A Delsarte–Yudin test of the axes through an eigenspace embedding of the second subconstituent of the Hoffman–Singleton graph as a ground state of 1/r³ on ℝP²⁰

N = 42 undirected axes in ℝ²¹ act as classical particles. Two at an angle θ have the distance r = sin θ. The energy E sums 1/r³ over all 861 pairs, and E₀ is its minimum. The candidate is the axes through the vertices of the second subconstituent of the Hoffman–Singleton graph, which is distance-regular with intersection array {6, 5, 1; 1, 1, 6}, projected on the eigenspace 2 of its adjacency matrix and normalized.

Bounds are rounded outwards (lower ones down, upper ones up). Unlike other decimals, differences from a bound (also as percentages) use its printed value.

A vertex has 6, 30, 5 others at graph distances 1, 2, 3. The eigenvalue equation for the inner products t_i at distance i reads 6t₁ = 2, 1 + 5t₂ = 2t₁, t₁ + 4t₂ + t₃ = 2t₂, so they are 1/3, −1/15, −1/5. Their squares sum to 2 over all vertices, which confirms the dimension 42/2 = 21. For axes these inner products are squared.

With t = cos²θ, a pair has f(t) = 1/(1 − t)^(3/2). The zonal polynomials of ℝP²⁰ are P₁ = (21t − 1)/20, P₂ = (575t² − 138t + 3)/440, P₃ = (1305t³ − 675t² + 75t − 1)/704, P₄ = (267003t⁴ − 226548t³ + 54810t² − 3780t + 35)/91520, P₅ = (365893t⁵ − 445005t⁴ + 178002t³ − 26970t² + 1305t − 9)/73216, … Decimals are calculated from unrounded values, and then rounded.
t | partners n | f | P₁ | P₂ | P₃ | P₄ | P₅
1/225 | 30 | 1.006704 | −17/375 | 607/111375 | −2689/2784375 | 0.00021048 | −5.0772×10⁻⁵
1/25 | 5 | 1.063147 | −1/125 | −1/275 | 49/34375 | −0.00046241 | 0.00014120
1/9 | 6 | 1.193243 | 1/15 | −53/4455 | 1/891 | 41/173745 | −1663/8444007
So E/N = ½ Σ n f = 21.3382. The candidate's structure factors S_k = 1 + Σ n P_k are S₁ = 0, S₂ = 886/825, S₃ = 1108/1125, S₄ = 1.0054, S₅ = 0.99800, so it's a 1-design. Any configuration's S_k are sums of squares, and for h = Σ c_k P_k,
2E/N = 42c₀ − h(1) + Σ n (f − h) + Σ_(k≥1) c_k S_k.
A bound needs h ≤ f and c₁, c₂, … ≥ 0.

Interpolating f at its own 1/225, 1/225, 1/25, 1/25, 1/9, 1/9 gives Newton coefficients 1.006704, 1.516797, 1.987132, 2.422271, 3.095993, 3.856148, and h = 1.086934 + 2.072524 P₁ + 3.031988 P₂ + 3.38245 P₃ + 2.404403 P₄ + 0.7716238 P₅. It proves E₀/N ≥ 16.450, and misses the candidate by (c₂S₂ + c₃S₃ + c₄S₄ + c₅S₅)/2 ≈ 4.89.

With S₁ = 0 the 41 partners have the mean t = 1/41, so Jensen's inequality suggests a tangent there. At t = 1/41, f = 1.037733 and f′ = 1.595515, so the tangent is h = 1.074795 + 1.519538 P₁. The slack f − h = (t − 1/41)² f⁽²⁾(ξ)/2 is nonnegative, like every derivative of f. Hence E₀/N ≥ (42c₀ − h(1))/2 ≈ (42 × 1.074795 − 2.59433)/2, and
21.2735 ≤ E₀/N ≤ 21.3382.

These bounds differ by 0.0647, which is 6.8% of the 0.946 saved over random positions. Of the slack, 18.4% comes from t = 1/225, 2.0% from t = 1/25 and 79.6% from t = 1/9. The candidate is not a ground state: numerical descent reaches a verified E/N ≤ 21.2762, which is below the candidate's E/N by 0.0620, or 96% of the gap. So 21.2735 ≤ E₀/N ≤ 21.2762.